Casimir bounds for Fe₁₀ as a ring of 10

All 10 sites are Fe³⁺ (s = 5/2). H = Σ J Sᵢ·Sⱼ over 10 bonds (model values, cm⁻¹):
J = 30 on 1–2, 1–10, 2–3, 3–4, 4–5, 5–6, 6–7, 7–8, 8–9, 9–10
Bound E₀, the lowest of its 6.0×10⁷ energies, by splitting H into solvable pieces.

Bounds, including those in the coupled state's steps, are rounded outwards (lower ones down, upper ones up). Gaps, the slack and its shares come from the printed numbers.

If H is a sum of pieces, E₀ is at least the sum of their lowest eigenvalues. S(A) sums the spins on the sites A, so S(A)² = Σ s(s+1) + 2Σ Sᵢ·Sⱼ. Two such spins of sizes a and b, coupled to c (written a ⊗ b → c), have S(A)·S(B) = [c(c+1) − a(a+1) − b(b+1)]/2. Images are under the 20 symmetries generated by (2 10)(3 9)(4 8)(5 7) and (1 2 3 4 5 6 7 8 9 10).

Minimizing each bond, E₀ ≥ −10×30×(5/2)×(5/2 + 1) = −2625. That would need S₁·S(2,10) = −2×8.75 = −17.5, below its minimum −15.

A star is a site with some of its neighbours. A linear program shares the couplings among stars:
  15 S₁·S(2,10) ≥ −15×(5/2)×(5 + 1) = −225 [10 images]
Pairs in several pieces get their full J: 2×15 = 30 on 1–2 (and pairs equivalent by symmetry). So E₀ ≥ −10×225 = −2250.

Any state's mean energy bounds E₀ from above. A collinear state with 2, 4, 6, 8, 10 down satisfies every bond and gives −10×187.5 = −1875. In a coupled state Sᵢ acts as gᵢS(A) (projection theorem), with g = 1 at first. Joining A to B adds the energy K times the product S(A)·S(B), where K = Σ J gᵢgⱼ over the bonds between them:
  Align S(1,3) to 5: g = 1/2.
  Align S(4,6) to 5: g = 1/2.
  S(4,6) with S₅, 5 ⊗ 5/2 → 5/2: product (8.75 − 30 − 8.75)/2 = −15, K = 2×30×(1/2) = 30, energy −450; g scales by (30 − 15)/8.75 = 12/7 and −5/7.
  S(1,3) with S₂, 5 ⊗ 5/2 → 5/2: product (8.75 − 30 − 8.75)/2 = −15, K = 2×30×(1/2) = 30, energy −450; g scales by (30 − 15)/8.75 = 12/7 and −5/7.
  S(4,5,6) with S₈, 5/2 ⊗ 5/2 → 5: product (30 − 8.75 − 8.75)/2 = 6.25, K = 0, energy 0; g scales by 1/2 and 1/2.
  S(1,2,3) with S₉, 5/2 ⊗ 5/2 → 5: product (30 − 8.75 − 8.75)/2 = 6.25, K = 0, energy 0; g scales by 1/2 and 1/2.
  S(1,2,3,9) with S₁₀, 5 ⊗ 5/2 → 5/2: product (8.75 − 30 − 8.75)/2 = −15, K = 30×(3/7) + 30×(1/2) = 195/7, energy −2925/7; g scales by (30 − 15)/8.75 = 12/7 and −5/7.
  S(4,5,6,8) with S₇, 5 ⊗ 5/2 → 5/2: product (8.75 − 30 − 8.75)/2 = −15, K = 30×(3/7) + 30×(1/2) = 195/7, energy −2925/7; g scales by (30 − 15)/8.75 = 12/7 and −5/7.
  S(1,2,3,9,10) with S(4…8), 5/2 ⊗ 5/2 → 0: product (0 − 8.75 − 8.75)/2 = −8.75, K = 30×(36/49)×(36/49) + 30×(6/7)×(6/7) > 38.23, energy < −334.5.
So E₀ ≤ −2×450 − 2×2925/7 − 334.5 < −2070.2, with S = 0.

method | certified E₀ | relative gap to −2171.2
10 bonds | ≥ −2625.0 | 21%
+ 10 stars | ≥ −2250.0 | 3.6%
+ mixtures of S(A)², S(B)², S(A)·S(B) (0.1 s) | ≥ −2250.0 | 3.6%
SDP, ⟨O†O⟩ ≥ 0 for O linear in the spins (5 moments, <0.1 s) | ≥ −2625.1 | 21%
SDP, O quadratic (76 moments, 0.1 s) | ≥ −2178.2 | 0.32%
collinear | ≤ −1875.0 | 14%
coupled | ≤ −2070.2 | 4.7%
matrix-product state (80 multiplets kept, S = 0, 0.9 s) | ≤ −2171.2 | 0

Uncertified ⟨Sᵢ·Sⱼ⟩, averaged over images, in the matrix-product state (coupled state in brackets): −7.24 (−6.90) on 1–2. The last split's slack, −2171.2 + 2250 = 78.8, divides among its pieces by how far their means in that state (from unrounded correlations) exceed their minima:
piece | mean | minimum | share with images
15 S₁·S(2,10) | −217.12 | −225 | 100%